Density-matrix bounds for FCS⁺ as the C–F bond stretches, (10e, 9o)

The model geometry is linear, with these bond lengths in Å: C–F 1.21; C–S 1.49. From there C–F is set to r = 1, 1.21, 1.5, 1.8, 2.1, 2.4 and 3 Å, the pieces moving rigidly. At each point H is the Coulomb Hamiltonian of 10 electrons in the 9 natural orbitals of a ¹A₁ CASSCF/cc-pVDZ solution, with 10 inner orbitals (6 a₁, 2 b₁, 2 b₂) kept full. This finite model is defined by its integrals in double precision, and its lower bounds say nothing about the continuum.

Orbitals at 1.21 Å (C2v labels; main atomic weights):
1 (a₁): mainly s (σ); S 3s 81%, C 2p 9%
2 (a₁): σ(C–F); F 2p 69%, C 2p 17%
3 (a₁): σ(C–S); S 3p 52%, C 2s 25%
4 (b₁), 5 (b₂): π(C–S); S 3p 62%, C 2p 36%
6 (b₁), 7 (b₂): π*(C–S); C 2p 55%, S 3p 36%
8 (a₁): σ*(C–S); C 2s 44%, S 3p 37%
9 (a₁): σ*(C–F, C–S); C 2p 43%, F 2p 17%, non-valence 14%

E(r) is H's lowest singlet eigenvalue, in millihartree (mEh) from −534.461 hartree. The correlation energy will mean its depth below the restricted Hartree–Fock solution of H that is reached from Φ, the closed-shell determinant of these orbitals with most weight in that state. How do the lower bounds hold up along this path, and do MP2 or coupled cluster fall below them?

Energy bounds are rounded outwards (lower ones down, upper ones up), and MP2, CCSD and CCSD(T) energies towards E. The bounds' gaps, and the percentages that follow, come from the printed numbers.

⟨H⟩ is linear in the one- and two-electron density matrices (the moments), so its minimum under conditions that every state obeys is a lower bound, here certified in interval arithmetic. The minimizing moments are called the optimum. With annihilators a, occupations n = a†a and their total N, ⟨B†B⟩ ≥ 0 for any linear combination B of monomials aa (D), a†a† (Q) or a†a (G). For aaa (T1) or a†aa (T2), the three-electron terms cancel in ⟨B†B + BB†⟩ ≥ 0. The moments are spin-invariant, and obey the sum rules ⟨X(N − 10)⟩ = ⟨XS_z⟩ = 0 for X = 1 or a†a.

Full CI gives the trial state Ψ (¹A₁), which is numerically exact, so the gaps below are the lower bounds' own slack.
r | natural occupations | weight of Φ | correlation energy | E ≤
1 Å | 2.00 1.99 1.97 1.95 1.95 0.06 0.06 0.03 0.01 | 0.93 | 111 | −19.761
1.21 Å | 2.00 1.98 1.97 1.94 1.94 0.07 0.07 0.03 0.01 | 0.91 | 134 | −135.705
1.5 Å | 1.99 1.97 1.93 1.92 1.92 0.08 0.08 0.07 0.02 | 0.88 | 167 | −99.534
1.8 Å | 1.99 1.97 1.92 1.92 1.81 0.20 0.09 0.09 0.03 | 0.81 | 208 | −40.820
2.1 Å | 1.99 1.97 1.91 1.91 1.60 0.40 0.09 0.09 0.02 | 0.72 | 256 | −3.61
2.4 Å | 1.99 1.96 1.91 1.91 1.39 0.61 0.10 0.10 0.02 | 0.61 | 307 | 13.61
3 Å | 1.99 1.96 1.90 1.90 1.13 0.87 0.10 0.10 0.02 | 0.49 | 382 | 22.15

Lower bounds, with each gap as a share of the correlation energy:
r | DQ | DQG | DQG+T1 | DQG+T1+T2
1 Å | −549 (477%) | −33.17 (12%) | −25.63 (5.3%) | −20.401 (0.58%)
1.21 Å | −816 (508%) | −153.35 (13%) | −143.34 (5.7%) | −136.637 (0.70%)
1.5 Å | −1088 (592%) | −122.6 (14%) | −109.71 (6.1%) | −100.921 (0.83%)
1.8 Å | −1258 (585%) | −68.4 (13%) | −53.85 (6.3%) | −42.788 (0.95%)
2.1 Å | −1317 (513%) | −34.9 (12%) | −18.58 (5.8%) | −6.06 (0.96%)
2.4 Å | −1341 (441%) | −19.5 (11%) | −2.31 (5.2%) | 10.88 (0.89%)
3 Å | −1360 (362%) | −11.2 (8.7%) | 5.82 (4.3%) | 19.27 (0.75%)
mean seconds | 0.2 | 0.3 | 0.6 | 4.8

Next is the DQG optimum, uncertified. An eigenvalue is the least value of a condition's mean square over B with coefficients of norm 1 (– if above −10⁻⁵).
r | DQG gap | largest difference from Ψ's occupations | T1 eigenvalue | T2 eigenvalue | gap closed by T1
1 Å | 13.409 | 0.0094 | −0.0075 | −0.011 | 56%
1.21 Å | 17.645 | 0.014 | −0.0086 | −0.014 | 57%
1.5 Å | 23.066 | 0.020 | −0.014 | −0.019 | 56%
1.8 Å | 27.58 | 0.022 | −0.017 | −0.023 | 53%
2.1 Å | 31.29 | 0.041 | −0.023 | −0.030 | 52%
2.4 Å | 33.11 | 0.041 | −0.029 | −0.034 | 52%
3 Å | 33.35 | 0.040 | −0.031 | −0.035 | 51%

At 1.21 Å, Ψ has the leading weights |222220000⟩ 0.913, |222111100⟩ 0.019, |222022000⟩ 0.015 (digits are occupations of that point's natural orbitals, in order). The DQG optimum violates T1, for example on orbitals 2 [σ(C–F)], 3 [σ(C–S)], 8 [σ*(C–S)] and 9 [σ*(C–F, C–S)]. Take B₁ = a₉↑a₈↑a₃↑ and B₂ = a₉↑a₈↑a₂↑ (braces are anticommutators).
rounded mean of | Ψ | DQG
{B₁†, B₁} = n₃↑n₈↑n₉↑ + (1−n₃↑)(1−n₈↑)(1−n₉↑) = 1 − n₃↑ − n₈↑ − n₉↑ + n₃↑n₈↑ + n₃↑n₉↑ + n₈↑n₉↑ | 0.0042 | 0.0016
{B₂†, B₂} = n₂↑n₈↑n₉↑ + (1−n₂↑)(1−n₈↑)(1−n₉↑) | 0.0005 | 0.0000
{B₁†, B₂} = [n₈↑n₉↑ − (1−n₈↑)(1−n₉↑)]a†₃↑a₂↑ = −(1 − n₈↑ − n₉↑)a†₃↑a₂↑ | −0.0011 | −0.0024
In the last column B₂ has a mean square of about zero, which by Cauchy–Schwarz leaves no room for such a cross term. For B = B₁ + B₂, ⟨B†B + BB†⟩ = 0.0016 + 0.0000 − 2×0.0024 = −0.0032, against 0.0025 in Ψ. Alone, this 2×2 block gives E ≥ −153.08, closing 1.5% of the gap.

That optimum also violates T2, for example on orbitals 5 [π(C–S)] and 6, 7 [π*(C–S)]. Take B₁ = a†₆↓a₇↑a₅↓ and B₂ = a†₆↑a₇↑a₅↑.
rounded mean of | Ψ | DQG
{B₁†, B₁} = n₅↓(1−n₆↓)n₇↑ + (1−n₅↓)n₆↓(1−n₇↑) = n₆↓ − n₅↓n₆↓ + n₅↓n₇↑ − n₆↓n₇↑ | 0.0118 | 0.0055
{B₂†, B₂} = n₅↑(1−n₆↑)n₇↑ + (1−n₅↑)n₆↑(1−n₇↑) | 0.0053 | 0.0037
{B₁†, B₂} = −[n₇↑ + (1−n₇↑)]a†₅↓a†₆↑a₆↓a₅↑ = −a†₅↓a†₆↑a₆↓a₅↑ | −0.0030 | −0.0061
In the last column the cross term's size exceeds the Cauchy–Schwarz limit √(0.0055×0.0037) = 0.0045. For B = B₁ + B₂, ⟨B†B + BB†⟩ = 0.0055 + 0.0037 − 2×0.0061 = −0.0030, against 0.0111 in Ψ. Alone, this 2×2 block gains next to nothing.

At 3 Å, where the DQG gap is largest in mEh, Ψ has the leading weights |222220000⟩ 0.494, |222202000⟩ 0.376, |221211100⟩ 0.014. The DQG optimum violates T1, for example on orbitals 3 [π(C–S)] and 7 [π*(C–S)]. For B = a₇↑a₃↓a₃↑, {B†, B} = n₃↑n₃↓n₇↑ + (1−n₃↑)(1−n₃↓)(1−n₇↑) = 1 − n₃↑ − n₃↓ − n₇↑ + n₃↑n₃↓ + n₃↑n₇↑ + n₃↓n₇↑ has the mean 0.004 in Ψ, but −0.011 in that optimum. Alone, this inequality gives E ≥ −11.0, closing 0.6% of the gap.

That optimum also violates T2, for example on orbitals 3 [π(C–S)], 5 [σ(C–F)] and 6 [σ*(C–F)]. For B = a†₃↓a₆↑a₅↑, {B†, B} = (1−n₃↓)n₅↑n₆↑ + n₃↓(1−n₅↑)(1−n₆↑) = n₃↓ − n₃↓n₅↑ − n₃↓n₆↑ + n₅↑n₆↑ has the mean 0.009 in Ψ, but −0.008 in that optimum. Alone, this inequality gains next to nothing.

MP2, CCSD (iterated from the CISD amplitudes) and CCSD(T) are floating-point values for the same H, on the restricted Hartree–Fock solution that Φ relaxes to. A value below a lower bound is marked with the first rung that shows it. Unmarked values lie above E.
r | HOMO–LUMO gap (hartree) | MP2 | CCSD | CCSD(T)
1 Å | 0.66 | −10.1 | −17.3 | −18.94
1.21 Å | 0.65 | −123.8 | −132.6 | −134.51
1.5 Å | 0.63 | −79.9 | −95.5 | −97.92
1.8 Å | 0.54 | −4.5 | −35.4 | −39.18
2.1 Å | 0.43 | 54.5 | 3.5 | −3.23
2.4 Å | 0.35 | 89.9 | 22.1 | 10.3 < DQG+T1+T2
3 Å | 0.23 | 95.8 | 32.1 | 4.9 < DQG+T1
CCSD(T) is below this H's exact energy at 2.4 Å and 3 Å, at 3 Å by at least 19.27 − 4.9 = 14.37 mEh (3.8% of the correlation energy).

One point's lower bound and another's upper bound enclose E(3 Å) − E(1.21 Å), which the trial energies put at 157.855.
conditions | at least | at most | width over that
DQG | −11.2 − (−135.705) = 124.505 | 22.15 − (−153.35) = 175.5 | 32%
DQG+T1 | 5.82 − (−135.705) = 141.525 | 22.15 − (−143.34) = 165.49 | 15%
DQG+T1+T2 | 19.27 − (−135.705) = 154.975 | 22.15 − (−136.637) = 158.787 | 2.4%
DQG proves that 1.21 Å is the lowest of these points in this orbital space, whereas DQ cannot rule out 1 Å, 1.5 Å, 1.8 Å, 2.1 Å, 2.4 Å or 3 Å.